The ground-state spin of Mn₆ as a triangle with a dangling site on each vertex

Sites 1, 2, 3 are Mn³⁺ (s = 2); sites 4, 5, 6 are Mn²⁺ (s = 5/2). H = Σ J Sᵢ·Sⱼ over 6 bonds (model values, cm⁻¹):
J = 10 on 1–2, 1–3, 2–3
J = −4 on 1–4, 2–5, 3–6
Without diagonalizing, which total spin from 1/2 to 27/2 has the least energy E(S)? M is the total Sᶻ.

Bounds are rounded outwards (lower ones down, upper ones up). Differences and the percentage come from the printed bounds.

Lieb–Mattis fails on the loop 1–2–3–1, with its 3 antiferromagnetic bonds. A best collinear state turns 2, 5 down and frustrates 1–3, for an energy −180 + 2×40 = −100 and |M| = 9/2.

S(A) sums the spins on the sites A, and a ⊗ b → c gives the sizes of two spins and of their sum. In a coupled state Sᵢ acts as gᵢS(A) (projection theorem), with g = 1 at first. Joining A to B adds the energy K times the product S(A)·S(B), where K = Σ J gᵢgⱼ over the bonds between them:
  Align S(1,4) to 9/2: g = 4/9 for s = 2 and 5/9 for s = 5/2, inner bonds −4×5 = −20.
  Align S(2,5) to 9/2: g = 4/9 for s = 2 and 5/9 for s = 5/2, inner bonds −4×5 = −20.
  Align S(3,6) to 9/2: g = 4/9 for s = 2 and 5/9 for s = 5/2, inner bonds −4×5 = −20.
  S(1,4) with S(2,5), 9/2 ⊗ 9/2 → 4: product (20 − 24.75 − 24.75)/2 = −14.75, K = 10×(4/9)×(4/9) = 160/81, energy −2360/81; g scales by 1/2 and 1/2.
  S(1,2,4,5) with S(3,6), 4 ⊗ 9/2 → 1/2: product (0.75 − 20 − 24.75)/2 = −22, K = 2×10×(2/9)×(4/9) = 160/81, energy −3520/81.
So min E ≤ −3×20 − 2360/81 − 3520/81 = −3580/27, with S = 1/2. A matrix-product state certifies E(1/2) ≤ −136.83. Any sector with a lower bound above that is out.

Split H − 20M into solvable pieces, whose minima add up to a lower bound. M′ is a piece's own M:
  −4 S₁·S₄ is least at 2 ⊗ 5/2 → 9/2: 4×(−5) = −20; likewise S₂·S₅ and S₃·S₆
  5 S(1,2,3)² − 20M′ is least at spin 1: 5×2 − 20×1 = −10
The pieces' fields total 20 on 1, 2, 3; 0 on 4, 5, 6. The field missing on single spins costs at most 3×20×(5/2) = 150. Subtract the squares' s(s+1) terms, 90. The sum is −3×20 − 10 − 150 − 90 = −310, so at M = S, E(S) ≥ −310 + 20S. That reaches −136.83 at S ≈ 8.66, and excludes S ≥ 19/2.

A moment bound minimizes ⟨H⟩ requiring only ⟨O†O⟩ ≥ 0 for spin polynomials O of a given degree (at degree 3, scalars and vectors on connected sites), and that S² acts as S(S+1) in the moments used. Optimality adds two facts about a sector's lowest state: ⟨[H, Sᵢ·Sⱼ×Sₖ]⟩ = 0, and ⟨[O, [H, O]]⟩ ≥ 0 for O = Σ c Sᵢ·Sⱼ. Certified bounds on E(S) (costs are for S = 1/2), with a dash where one wasn't run:
S | multiplets | degree 1 (4 moments, <0.1 s) ≥ | degree 2 (30, <0.1 s) ≥ | + optimality (30, <0.1 s) ≥ | + degree 3 (71, 0.1 s) ≥ | trial ≤
1/2 | 160 | −176.68 | −138.52 | −138.44 | −137.05 | −136.83
3/2 | 293 | −175.60 | −137.69 | −137.63 | −136.28 | −135.89
5/2 | 381 | −173.75 | −136.27 | – | – | –
7/2 | 416 | −171.09 | −134.23 | – | – | –
9/2 | 400 | −167.54 | −131.49 | – | – | –
11/2 | 345 | −162.96 | −127.92 | – | – | –
13/2 | 270 | −157.15 | −123.28 | – | – | –
15/2 | 192 | −149.83 | −116.61 | – | – | –
17/2 | 123 | −140.52 | −105.88 | – | – | –
The spins not listed are already excluded.

Degree 1 removes none; degree 2 removes S = 5/2 to 17/2; optimality removes none; degree 3 removes S = 3/2. E(1/2) is enclosed to 0.22 cm⁻¹ (0.16% of 136.83). So the ground state has S = 1/2, and not the collinear 9/2. The lowest level of another spin lies between −136.28 + 136.83 = 0.55 and −135.89 + 137.05 = 1.16 cm⁻¹ higher.

Uncertified, symmetrized ⟨Sᵢ·Sⱼ⟩ at S = 1/2 in the last relaxation (trial state in brackets), for one bond of each symmetry class: −2.66 (−2.65) on 1–2, 4.76 (4.77) on 1–4.